Replacing the long-range repulsion in [5]dendralene by a short-range lower bound

The molecule is C₁₀H₁₂, with the SMILES C=CC(=C)C(=C)C(=C)C=C. Its 10 carbons, numbered in that order, have one π orbital each, and the nine bonds are 1–2–3–4, 5–6, 7–8, 9–10, 3–5, 5–7 and 7–9. The Hamiltonian is H = −Σ tᵢⱼhᵢⱼ + U Σ nᵢ↑nᵢ↓ + Σ Vᵢⱼ(nᵢ − 1)(nⱼ − 1), where hᵢⱼ = Σσ (c†ᵢσ cⱼσ + h.c.) hops along a bond. The hopping tᵢⱼ is 2.2 eV on 2–3, 3–5, 5–7 and 7–9, and 2.6 eV on the other bonds, with U = 11.13 eV. The geometry is idealized as flat, with bonds of 1.4 Å and 120° angles; 1–2–3–5, 2–3–5–7, 3–5–7–9 and 5–7–9–10 are trans. The last sum has each pair of atoms once. At r Å apart, Vᵢⱼ is the Mataga–Nishimoto form U/(1 + Ur/14.4) rounded to 0.01 eV, which at the shortest distances gives 5.35 eV at 1.40 Å, 3.87 eV at 2.425 Å and 3.52 eV at 2.80 Å.

E₀ is the lowest energy of this finite Pariser–Parr–Pople model with 10 π electrons. How much of the repulsion can a short-range model keep, while staying below it as an operator?

Bounds are rounded outwards (lower ones down, upper ones up), and the uniform repulsion W is rounded down. Errors come from the printed numbers.

Up to one-body terms the repulsion is ½Σᵢⱼ Vᵢⱼnᵢnⱼ, with Vᵢᵢ = U. Its rows for inequivalent atoms are:
atom 1: 11.13, 5.35, 3.87, 3.52, 2.88, 2.62, 2.34, 2.27, 1.95, 1.68
atom 2: 5.35, 11.13, 5.35, 3.87, 3.87, 3.52, 2.88, 2.62, 2.34, 1.95
atom 3: 3.87, 5.35, 11.13, 5.35, 5.35, 3.87, 3.87, 3.52, 2.88, 2.34
atom 4: 3.52, 3.87, 5.35, 11.13, 3.87, 2.88, 3.52, 3.87, 2.62, 2.27
atom 5: 2.88, 3.87, 5.35, 3.87, 11.13, 5.35, 5.35, 3.87, 3.87, 2.88
atom 6: 2.62, 3.52, 3.87, 2.88, 5.35, 11.13, 3.87, 2.88, 3.52, 2.62

Put xᵢ = nᵢ − 1, so that Σxᵢ = 0; all eigenvalues below are on such neutral vectors. If V − W is positive semidefinite on them, dropping ½x·(V − W)x can only lower the energy. This is Onsager's argument, and it leaves the repulsion W and a one-body potential. The simpler model's ground state, tried in the full H, also gives an upper bound. A uniform on-site W can be as large as V's least eigenvalue, 4.541 eV, whose charge pattern is (0.10, −0.25, 0.47, −0.15, −0.56, 0.22, 0.47, −0.15, −0.25, 0.10). With W = 4.54 eV, the dropped term's mean in H's numerical ground state is spread over V's eigenvectors as follows.

eigenvalue v | ⟨x²⟩ along it | ½(v − 4.54)⟨x²⟩
4.541 | 0.5207 | 0.0003
4.863 | 0.5309 | 0.086
5.496 | 0.4964 | 0.237
6.014 | 0.4674 | 0.344
6.425 | 0.4204 | 0.396
7.357 | 0.1213 | 0.171
9.102 | 0.1576 | 0.359
9.724 | 0.0920 | 0.238
14.525 | 0.0187 | 0.093

A small semidefinite program then chooses, for each of three ranges, a W that is positive semidefinite on neutral vectors and makes that mean nearly least, and V − W ⪰ 0 is checked exactly after rounding. The table has one entry of each symmetry class where some W isn't 0.

atom or pair | V | W on-site | W up to one bond | W up to two bonds
1 | 11.13 | 6.50 | 7.18 | 7.57
2 | 11.13 | 3.98 | 6.31 | 5.79
3 | 11.13 | 4.36 | 6.20 | 7.16
4 | 11.13 | 5.51 | 6.56 | 6.41
5 | 11.13 | 3.80 | 5.20 | 7.42
6 | 11.13 | 6.75 | 6.73 | 7.71
1–2 | 5.35 | 0 | 1.11 | 1.04
2–3 | 5.35 | 0 | 0.88 | 1.20
3–4 | 5.35 | 0 | 0.99 | 1.16
3–5 | 5.35 | 0 | 0.67 | 1.83
5–6 | 5.35 | 0 | 0.42 | 1.84
1–3 | 3.87 | 0 | 0 | 0.52
2–4 | 3.87 | 0 | 0 | −0.33
2–5 | 3.87 | 0 | 0 | 0.17
3–6 | 3.87 | 0 | 0 | 0.71
3–7 | 3.87 | 0 | 0 | 0.45
4–5 | 3.87 | 0 | 0 | 0.48

Each interacting model's energy is certified by Barta's inequality in Lieb's cone of spin-reflection-positive states, in about 0.2 s. The best determinant found, which breaks spin symmetry with |n↑ − n↓| up to 0.65, gives −15.136 eV, which is 2.730 eV above the last row's upper bound. Errors are measured from that bound, as shares of this correlation energy.

W | largest eigenvalue of V − W | dropped term's mean in H's state | Σ⟨nᵢ↑nᵢ↓⟩ in the simpler model | E₀ ≥ | E₀ ≤ | lower bound's error
none (Hartree) | 14.53 | 8.340 | 2.50 | −29.386 | −14.376 | 422%
uniform on-site | 9.99 | 1.924 | 1.65 | −20.013 | −17.612 | 79%
on-site | 9.55 | 1.232 | 1.54 | −19.220 | −17.727 | 50%
up to one bond | 6.39 | 0.495 | 1.47 | −18.388 | −17.837 | 19%
up to two bonds | 6.24 | 0.300 | 1.45 | −18.180 | −17.852 | 12%
all of V | 0.00 | 0.000 | 1.41 | −17.867 | −17.866 | –

Cutting V off in the fluctuations x, while keeping the one-body potential, isn't safe. Taking U alone or U and the bonds' Vᵢⱼ as W leaves least eigenvalues of −6.59 and −8.08 eV in V − W, and gives energies of about −12.251 and −18.038 eV, the first of which is above E₀.